Anticommuting sets for the transverse-field Ising model on a triangular prism

Each site has a spin ½ with Pauli matrices X, Y, Z, and a string is a product of these. Enclose the lowest eigenvalue E₀ of
  (a) H = 3Z₁Z₂ + 3Z₁Z₃ − 2Z₁Z₄ + 3Z₂Z₃ − 2Z₂Z₅ − 2Z₃Z₆ + 3Z₄Z₅ + 3Z₄Z₆ + 3Z₅Z₆ − 4X₁ − 4X₂ − 4X₃ − 4X₄ − 4X₅ − 4X₆
  (b) H = −3Z₁Z₂ − 3Z₁Z₃ − 2Z₁Z₄ − 3Z₂Z₃ − 2Z₂Z₅ − 2Z₃Z₆ − 3Z₄Z₅ − 3Z₄Z₆ − 3Z₅Z₆ − X₁ − X₂ − X₃ − X₄ − X₅ − X₆

Bounds are rounded outwards (lower ones down, upper ones up). Percentages come from the rounded numbers as printed.

(a) Giving each term its own lowest eigenvalue, E₀ ≥ −48. These terms anticommute:
  Z₁Z₂ with X₁, X₂
  Z₁Z₃ with X₁, X₃
  Z₁Z₄ with X₁, X₄
  Z₂Z₃ with X₂, X₃
  Z₂Z₅ with X₂, X₅
  Z₃Z₆ with X₃, X₆
  Z₄Z₅ with X₄, X₅
  Z₄Z₆ with X₄, X₆
  Z₅Z₆ with X₅, X₆
A sum Σ aP of mutually anticommuting strings squares to Σ a², so it is at least −√(Σ a²). Splitting the terms into such groups,
  −4X₁ + 3Z₁Z₂ ≥ −√(16 + 9) = −5
  −4X₂ + 3Z₂Z₃ ≥ −√(16 + 9) = −5
  −4X₃ + 3Z₁Z₃ ≥ −√(16 + 9) = −5
  −4X₄ + 3Z₄Z₅ ≥ −√(16 + 9) = −5
  −4X₅ + 3Z₅Z₆ ≥ −√(16 + 9) = −5
  −4X₆ + 3Z₄Z₆ ≥ −√(16 + 9) = −5
  −2Z₁Z₄ − 2Z₂Z₅ − 2Z₃Z₆ ≥ −6 (term by term)
and E₀ ≥ −36.

Putting a = ⟨P⟩ gives Σ⟨P⟩² ≤ 1 on any such set. These inequalities can be added with weights, even where the sets overlap. The weighted sets
  3 × {Z₁Z₂, X₁}
  3 × {Z₁Z₃, X₃}
  3 × {Z₂Z₃, X₂}
  1 × {Z₁Z₄, X₁}
  1 × {Z₁Z₄, X₄}
  1 × {Z₂Z₅, X₂}
  1 × {Z₂Z₅, X₅}
  3 × {Z₄Z₅, X₄}
  1 × {Z₃Z₆, X₃}
  1 × {Z₃Z₆, X₆}
  3 × {Z₄Z₆, X₆}
  3 × {Z₅Z₆, X₅}
add up to 3⟨Z₁Z₂⟩² + 3⟨Z₁Z₃⟩² + 2⟨Z₁Z₄⟩² + 3⟨Z₂Z₃⟩² + 2⟨Z₂Z₅⟩² + 2⟨Z₃Z₆⟩² + 3⟨Z₄Z₅⟩² + 3⟨Z₄Z₆⟩² + 3⟨Z₅Z₆⟩² + 4⟨X₁⟩² + 4⟨X₂⟩² + 4⟨X₃⟩² + 4⟨X₄⟩² + 4⟨X₅⟩² + 4⟨X₆⟩² ≤ 24. By Cauchy–Schwarz, with each squared coupling divided by its coefficient in that sum,
  ⟨H⟩² ≤ 24·(9/3 + 9/3 + 4/2 + 9/3 + 4/2 + 4/2 + 9/3 + 9/3 + 9/3 + 16/4 + 16/4 + 16/4 + 16/4 + 16/4 + 16/4) = 1152,
so E₀ ≥ −24√2 ≥ −33.9412.

For an upper bound, take these blocks side by side (unnormalized, with Z = 1 on ↑):
  |↑↑↑⟩ + 2|↑↑↓⟩ + 2|↑↓↑⟩ + 2|↑↓↓⟩ + 2|↓↑↑⟩ + 2|↓↑↓⟩ + 2|↓↓↑⟩ + |↓↓↓⟩ on sites 1, 2 and 3, with ⟨X₁⟩ = ⟨X₂⟩ = ⟨X₃⟩ = 12/13, ⟨Z₁⟩ = ⟨Z₂⟩ = ⟨Z₃⟩ = 0, ⟨Z₁Z₂⟩ = ⟨Z₁Z₃⟩ = ⟨Z₂Z₃⟩ = −3/13
  |↑↑↑⟩ + 2|↑↑↓⟩ + 2|↑↓↑⟩ + 2|↑↓↓⟩ + 2|↓↑↑⟩ + 2|↓↑↓⟩ + 2|↓↓↑⟩ + |↓↓↓⟩ on sites 4, 5 and 6, with ⟨X₄⟩ = ⟨X₅⟩ = ⟨X₆⟩ = 12/13, ⟨Z₄⟩ = ⟨Z₅⟩ = ⟨Z₆⟩ = 0, ⟨Z₄Z₅⟩ = ⟨Z₄Z₆⟩ = ⟨Z₅Z₆⟩ = −3/13
A term's mean is the product of its parts' means in the blocks. This gives ⟨H⟩ = 3·(−3/13) + 3·(−3/13) + 3·(−3/13) + 3·(−3/13) + 3·(−3/13) + 3·(−3/13) − 4·(12/13) − 4·(12/13) − 4·(12/13) − 4·(12/13) − 4·(12/13) − 4·(12/13) = −342/13 ≤ −26.3076.

Hence −33.9412 ≤ E₀ ≤ −26.3076, a gap of 29% of the trial energy's depth below the spectrum's mean (at 0). Numerically (uncertified) E₀ ≈ −27.3032, so the lower bound has 87% of the slack. In the numerical ground state the sets have Σ⟨P⟩² ≈ 0.84, 0.84, 0.84, 0.89, 0.89, 0.89, 0.89, 0.84, 0.89, 0.89, 0.84, 0.84. Equality in the bound would need, among other things, ⟨Z₁Z₂⟩ ≈ −0.71, ⟨Z₁Z₃⟩ ≈ −0.71 and ⟨Z₂Z₃⟩ ≈ −0.71, where that state has −0.23, −0.23 and −0.23.

(b) Term by term, E₀ ≥ −30. Grouping the terms,
  −X₁ − 3Z₁Z₂ ≥ −√(1 + 9) = −√10
  −X₂ − 3Z₂Z₃ ≥ −√(1 + 9) = −√10
  −X₃ − 3Z₁Z₃ ≥ −√(1 + 9) = −√10
  −X₄ − 3Z₄Z₅ ≥ −√(1 + 9) = −√10
  −X₅ − 3Z₅Z₆ ≥ −√(1 + 9) = −√10
  −X₆ − 3Z₄Z₆ ≥ −√(1 + 9) = −√10
  −2Z₁Z₄ − 2Z₂Z₅ − 2Z₃Z₆ ≥ −6 (term by term)
and E₀ ≥ −6 − 6√10 ≥ −24.9737.

The weighted sets
  3 × {Z₁Z₂, X₁}
  3 × {Z₁Z₃, X₃}
  3 × {Z₂Z₃, X₂}
  1 × {Z₁Z₄, X₁}
  1 × {Z₁Z₄, X₄}
  1 × {Z₂Z₅, X₂}
  1 × {Z₂Z₅, X₅}
  3 × {Z₄Z₅, X₄}
  1 × {Z₃Z₆, X₃}
  1 × {Z₃Z₆, X₆}
  3 × {Z₄Z₆, X₆}
  3 × {Z₅Z₆, X₅}
add up to 3⟨Z₁Z₂⟩² + 3⟨Z₁Z₃⟩² + 2⟨Z₁Z₄⟩² + 3⟨Z₂Z₃⟩² + 2⟨Z₂Z₅⟩² + 2⟨Z₃Z₆⟩² + 3⟨Z₄Z₅⟩² + 3⟨Z₄Z₆⟩² + 3⟨Z₅Z₆⟩² + 4⟨X₁⟩² + 4⟨X₂⟩² + 4⟨X₃⟩² + 4⟨X₄⟩² + 4⟨X₅⟩² + 4⟨X₆⟩² ≤ 24. By Cauchy–Schwarz,
  ⟨H⟩² ≤ 24·(9/3 + 9/3 + 4/2 + 9/3 + 4/2 + 4/2 + 9/3 + 9/3 + 9/3 + 1/4 + 1/4 + 1/4 + 1/4 + 1/4 + 1/4) = 612,
so E₀ ≥ −6√17 ≥ −24.7387.

For an upper bound, take the uniform mixture with Z₁Z₂ = Z₁Z₃ = Z₂Z₅ = Z₄Z₅ = Z₅Z₆ = 1. Only products of the fixed strings have nonzero means, so ⟨Z₁Z₄⟩ = ⟨Z₂Z₃⟩ = ⟨Z₃Z₆⟩ = ⟨Z₄Z₆⟩ = 1, ⟨X₁⟩ = ⟨X₂⟩ = ⟨X₃⟩ = ⟨X₄⟩ = ⟨X₅⟩ = ⟨X₆⟩ = 0. This gives ⟨H⟩ = −3 − 3 − 2 − 3 − 2 − 2 − 3 − 3 − 3 = −24.

Hence −24.7387 ≤ E₀ ≤ −24, a gap of 3.1% of the trial energy's depth below the spectrum's mean (at 0). Numerically E₀ ≈ −24.3760, so the upper bound has 51% of the slack. In the ground state the sets have Σ⟨P⟩² ≈ 0.98, 0.98, 0.98, 0.98, 0.98, 0.98, 0.98, 0.98, 0.98, 0.98, 0.98, 0.98. Equality in the bound would need, among other things, ⟨X₁⟩ ≈ 0.24, ⟨X₂⟩ ≈ 0.24 and ⟨X₃⟩ ≈ 0.24, where that state has 0.13, 0.13 and 0.13.